Delsarte–Yudin bounds for 39 particles on a circle with the soft-core repulsion 1/(1 + r³)

N = 39 classical particles lie on the unit circle in ℝ², and r is the chord between two. The energy E sums 1/(1 + r³) over all 741 pairs, and E₀ is its minimum. Particles may coincide.

Bounds, including those on the energy's second difference in N, are rounded outwards (lower ones down, upper ones up). Gaps and the slack on the trial come from the printed bounds, and shares of the slack are rounded so that they add up.

Write 1/(1 + r³) as f(t), with t = x·y = 1 − r²/2. For a pair at the angle θ put P_k(t) = cos kθ. By the addition theorem, each structure factor S_k = 1 + (2/39) Σ_pairs P_k(t) is a sum of squares. For h = Σ c_k P_k,
E = 760.5 c₀ − 19.5 h(1) + Σ_pairs (f − h) + 19.5 Σ_(k≥1) c_k S_k,
so E₀ ≥ 760.5 c₀ − 19.5 h(1) if h ≤ f and c₁, c₂, … ≥ 0. Numerically f = 0.413 + 0.423 P₁ + 0.155 P₂ + 0.0364 P₃ − 0.00242 P₄ − 0.00945 P₅ − 0.00733 P₆ + … The negative P₄ term rules out h = f.

Linear programs find h, and interval arithmetic proves h ≤ f. The dual optimum (uncertified) gives a particle w partners at each contact point t, and its first negative S_k shows the least degree worth trying next.
degree | t (w) with w ≥ 0.01 | f(t) | lower bound | next S_k ≤ −0.002 (k ≤ 39) | seconds
1 | −0.026 (38) | 0.254 | 188.0 | S₂ = −37 | 0.05
2 | −1 (12.9), 0.473 (25.1) | 0.111, 0.48 | 263.1 | S₃ = −37 | 0.03
3 | −0.777 (16.8), 0.401 (15.3), 1 (5.9) | 0.13, 0.433, 1 | 286.757 | S₄ = −9.7 | 0.04
4 | −0.809 (15.6), 0.309 (15.6), 1 (6.8) | 0.127, 0.381, 1 | 287.098 | – | 0.05

The best of 300 descents puts the particles on 5 sites, to within r = 0.02: 4 sites holding 8 and 1 site holding 7. Pairs of sites lie at t = −0.839 (×2), −0.801 (×2), −0.760 (×1), 0.284 (×3), 0.346 (×2). Its S_k start 0.0020, 0.0098, 0.052, 0.40, 38, 0.26. Its verified energy gives 287.098 ≤ E₀ ≤ 287.237. Random positions average 306.19, so the correlation energy (the amount that the upper bound saves) is 18.95. Relative to the correlation energy, the gap is 524% at degree 1, 127% at 2, 2.5% at 3 and 0.73% at 4.

A short certificate is exactly
h = 0.403147 + 0.40883 P₁ + 0.14844 P₂ + 0.03633 P₃ + 0.00324 P₄,
with h ≤ f proved on 23 subintervals. It has h(1) = 0.999987 against f(1) = 1, so E₀ ≥ 287.093. Its slack on the trial is 0.144. From unrounded values, the S_k supply 74.1% of that, including S₁ (11.2%), S₂ (19.7%), S₃ (25.8%) and S₄ (17.4%). The table shares out the rest, assigning the trial's pairs to the nearest local minimum of f − h.
t | P₁, P₂, P₃, P₄ | f | h | pairs | share of slack
−0.809 | −0.809, 0.309, 0.309, −0.809 | 0.126874 | 0.126874 | 304 | 6.4%
0.309 | 0.309, −0.809, −0.809, 0.309 | 0.381002 | 0.380993 | 304 | 18.3%
1 | 1, 1, 1, 1 | 1.000000 | 0.999987 | 133 | 1.2%

The same h gives E₀ ≥ 0.2015735N² − 0.4999935N for every N.
N | lower | trial's sites × occupancy | upper
37 | 257.454 | 2×8 + 3×7 | 257.677
38 | 272.072 | 3×8 + 2×7 | 272.285
39 | 287.093 | 4×8 + 1×7 | 287.237
40 | 302.51786 | 5×8 | 302.52271
41 | 318.345 | 1×9 + 4×8 | 318.506
With the best bounds for 39, this puts E₀(40) − 2E₀(39) + E₀(38) between 0.11 and 0.62.

Must particles come close? If all pairs have r ≥ r₀, h ≤ f is only needed there, and degree 39 gives E ≥ 287.142 for r₀ = 0.02 and E ≥ 287.432 for r₀ = 0.05. The last exceeds the upper bound, so every ground state has a pair with r < 0.05.